Particular solutions in a convex pentagon

The vertices are A(0, 0), B(5, 0), C(5, 4), D(2, 4) and E(0, 2), anticlockwise. Enclose the lowest eigenvalues of the continuum −∇² with hard walls.

Bounds are rounded outwards (lower ones down, upper ones up), and the relative error ε is rounded up.

In polar coordinates about a corner, with θ = 0 on the next side and continuous across the polygon, write [ν] = J_ν(1.06r) sin νθ. If ν is a multiple of 180°/angle, this vanishes on both adjacent sides. The sum u of the terms below solves −∇²u = 1.06²u exactly, and is fitted to be small on the walls. Every fit starts from an accurate finite-element estimate of the level.

corner | angle | terms | r, θ at (3, 2) | value there
A | 90° | −1.17[2] − 0.5[4] − 3.7[6] | 3.606, 33.7° | −0.4725
B | 90° | −2.26[2] − 0.15[4] | 2.828, 45.0° | −1.0985
C | 90° | 1.94[2] − 0.25[4] | 2.828, 45.0° | 0.9430
D | 135° | 1.95[4/3] − 0.1[8/3] + 1.22[4] + 1.9[16/3] | 2.236, 71.6° | 0.9863
E | 135° | 1.19[4/3] − 0.5[8/3] − 1.79[4] + 1.61[16/3] | 3.000, 90.0° | 0.6383

side | u at its midpoint, corner by corner | proved bound on its size along the side
AB | 0.1582 − 0.4481 + 0.2869 = −0.0030 | 0.0049
BC | −0.6429 + 0.5062 + 0.1378 = 0.0011 | 0.0051
CD | 0.9227 − 0.3621 − 0.5613 = −0.0007 | 0.0025
DE | −0.3160 + 0.1510 + 0.1677 = 0.0027 | 0.0035
EA | 0.1192 − 0.5382 + 0.4204 = 0.0014 | 0.0047

On the disc of radius 2 about (3, 2), the angular mean of u is 0.997 J₀(1.06r), whose square integrates to 0.997²π×2²(J₀² + J₁²), with J₀ = 0.155 and J₁ = 0.566 at the rim. So ‖u‖ ≥ 2.07. Then ε = (wall maximum)√area/‖u‖ ≤ 0.0051√18/2.07 ≤ 0.011, and Moler–Payne puts a level between 1.06²/(1 ± ε), in [1.111, 1.137]. It is λ₁, since finite elements prove λ₂ ≥ 2.41. Longer sums, with the wavenumber refitted, give:

terms | relative error ε | lower | upper | time
16 | 0.0066 | 1.115 | 1.131 | 80 ms
24 | 0.00020 | 1.12299 | 1.12345 | 90 ms
32 | 3.1×10⁻⁶ | 1.1232141 | 1.1232212 | 0.2 s
40 | 3.9×10⁻⁷ | 1.12321723 | 1.12321812 | 0.2 s

With one corner left out and all 32 terms placed at the others, ε is 0.017 without D (ν = 4/3), 0.011 without E (ν = 4/3), 3.1×10⁻⁵ without B (ν = 2), 3.5×10⁻⁶ without A (ν = 2) and 2.9×10⁻⁶ without C (ν = 2).

Higher levels are enclosed in the same way, and numbered by finite-element bounds on their neighbours.

level | the one before ≤ | the next ≥ | ε, 40 terms | enclosure
2 | 1.13 | 3.09 | 1.9×10⁻⁶ | 2.4336555 to 2.4336649
3 | 2.44 | 4.17 | 2.6×10⁻⁷ | 3.1257485 to 3.1257502
4 | 3.13 | 5.00 | 3.1×10⁻⁶ | 4.232775 to 4.232802